TM gap above band 8 of a rectangular photonic crystal of square rods, with plane group p2mg

Light in the plane of an infinite crystal obeys −∇²E = (2πν)² εE, for the field perpendicular to the plane, where ν is 1 over the vacuum wavelength. The cell is spanned by perpendicular vectors of lengths 1 and 1.25. With centres in fractional coordinates, ε = 4 in squares of side 0.18 (parallel to the axes) centred at (0.05, 1/4), (0.45, 1/4), (0.55, 3/4) and (0.95, 3/4); ε = 4 in squares of side 0.14 (parallel to the axes) centred at (1/4, 0.6) and (3/4, 0.4); and ε = 1 elsewhere. Bound max ν₈(k) and min ν₉(k) over the Brillouin zone.

Bounds, including that on |k|, are rounded outwards (lower ones down, upper ones up). So are the percentages that bound gap/midgap, which come from the printed bounds on ν.

Wave vectors are listed in the reciprocal basis, so exp(2πi G·r) is periodic for integers G = (h, j), and |G|² = h² + 0.64j². The squares fill f = 4×0.18²/1.25 ≈ 0.1037 and 2×0.14²/1.25 ≈ 0.03136 of the cell. So ε has mean 1.405 and Fourier coefficients 3 × Σ f F S, where F is the product of sin x/x at x = π × side × each Cartesian component of G, and S is the mean of exp(−2πi G·r) over the centres. These are the first few, with each entry calculated from unrounded values:

G | G² | F | S | coefficient
(0, 1) | 0.64 | 0.966, 0.979 | 0, −0.809 | −0.075
(1, 0) | 1 | 0.948, 0.968 | 0, 0 | 0
(1, 1) | 1.64 | 0.916, 0.948 | −0.309, 0.588 | −0.036
(0, 2) | 2.56 | 0.869, 0.919 | −1, 0.309 | −0.244
(1, 2) | 3.56 | 0.823, 0.890 | 0, −0.951 | −0.080
(2, 0) | 4 | 0.800, 0.876 | 0.809, −1 | 0.119
(2, 1) | 4.64 | 0.773, 0.858 | 0, 0.809 | 0.065

Write [g] for a function's matrix in the kept plane waves. Ritz's method, with [ε], gives upper bounds. By Cauchy–Schwarz, multiplication by a positive g is at least the operator that is [1/g]⁻¹ on those waves and 0 on the rest. Apply that to g = c − ε, with a constant c > 4. The omitted waves then decouple and see ε = c. So replacing [ε] by c − [1/g]⁻¹ gives lower bounds, so long as each omitted wave has |k + G|² ≥ cν².

Symmetry and time reversal leave 1/4 of the zone, a quadrilateral with corners Γ = (0, 0), Y = (0, 1/2), X = (1/2, 0) and S = (1/2, 1/2). There |k| ≤ 0.64032, so c = (least omitted |G| − 0.64032)²/1.48², rounded down, serves up to ν = 1.48. Where a coarse search puts the edges:

waves | next G² | c | ν₈ at (0, 1/8) | ν₉ at Γ | time
15 | 4 | 0.844 | ≤ 1.195, no lower bound | ≤ 1.232, no lower bound | 5 ms
47 | 11.56 | 3.47 | ≤ 1.170, no lower bound | ≤ 1.225, no lower bound | 8 ms
133 | 35.24 | 12.8 | [1.1559, 1.1625] | [1.2097, 1.2173] | 50 ms
353 | 89.96 | 35.7 | [1.1603, 1.1617] | [1.2148, 1.2164] | 0.5 s

With 353 waves, the symmetry points and corners have:

k | vacuum ν² | ν₈ | ν₉
Γ | 0, 16/25 (×2), 1 (×2), 41/25 (×4) | [1.159, 1.161] | [1.214, 1.217]
Y | 4/25 (×2), 29/25 (×4), 36/25 (×2), 61/25 (×4) | [1.072, 1.074] | [1.315, 1.318]
X | 1/4 (×2), 0.89 (×4), 9/4 (×2), 2.81 (×4) | [1.102, 1.105] | [1.385, 1.388]
S | 0.41 (×4), 1.69 (×4), 2.41 (×4) | [1.093, 1.095] | [1.268, 1.270]

The quadratic form is convex in k. So on a triangle, the top Ritz value in the centre's eight lowest states is greatest at a corner, and bounds ν₈ from above. Five triangles give ν₈ ≤ 1.1992:

corners | its ν there
Γ, (0, 1/4), (1/4, 1/4) | 1.1845, 1.1800, 1.1185
Γ, X, (1/4, 1/4) | 1.1927, 1.1655, 1.1142
(0, 1/4), Y, (1/4, 1/4) | 1.1514, 1.0882, 1.1666
(1/4, 1/4), Y, S | 1.1403, 1.1458, 1.1992
(1/4, 1/4), X, S | 1.1203, 1.1443, 1.1446

For ν₉, take the lower-bound form, replace it by its tangent in k at the centre, and add a large penalty, of rank eight, on its own eight lowest states there. The least eigenvalue is then at most ν₉², and concave in k, so it's least at a corner. Five triangles give ν₉ ≥ 1.1755:

corners | its ν there
Γ, Y, (1/4, 1/4) | 1.1755, 1.2500, 1.2027
Γ, (1/4, 0), (1/4, 1/4) | 1.1797, 1.3229, 1.2312
(1/4, 0), X, (1/4, 1/4) | 1.3237, 1.3582, 1.2298
(1/4, 1/4), Y, S | 1.2057, 1.2316, 1.1815
(1/4, 1/4), X, S | 1.2281, 1.3643, 1.2046

Now bisect the worst cell repeatedly, each half keeping its parent's bound if that is better.

triangles | max ν₈ ≤ | min ν₉ ≥ | gap/midgap ≥ | time
2 + 2 | 1.2444 | 1.1268 | not proved | 0.1 s
5 + 5 | 1.1992 | 1.1755 | not proved | 0.5 s
20 + 20 | 1.1677 | 1.2091 | 3.4% | 2.3 s
80 + 80 | 1.1619 | 1.2148 | 4.4% | 13 s
240 + 80 | 1.1619 | 1.2148 | 4.4% | 20 s

So 1.1619 < ν < 1.2148 has no TM mode. Conversely ν₈ ≥ 1.1603 at (0, 1/8) and ν₉ ≤ 1.2164 at Γ, which encloses both edges and limits the ratio to 4.8%. Before rounding, the cutoff's uncertainty in those two levels makes up 93% of the enclosures' combined width. Those two Ritz states hold 26% and 17% of their electric energy where ε = 4.

TE modes fill this gap: band 7 runs from below 1.101 at Y to above 1.325 at X.

With 147 waves and other sizes:

side | max ν₈ | min ν₉
0.15, 0.11 | [1.190, 1.202] | [1.243, 1.252]
0.17, 0.13 | [1.165, 1.175] | [1.220, 1.231]
0.19, 0.15 | [1.140, 1.151] | [1.189, 1.202]
0.21, 0.17 | [1.114, 1.126] | [1.150, 1.167]

Raising ε anywhere lowers every frequency, so 1.175 < ν < 1.189 stays free of TM modes even if each side errs independently by up to 0.01.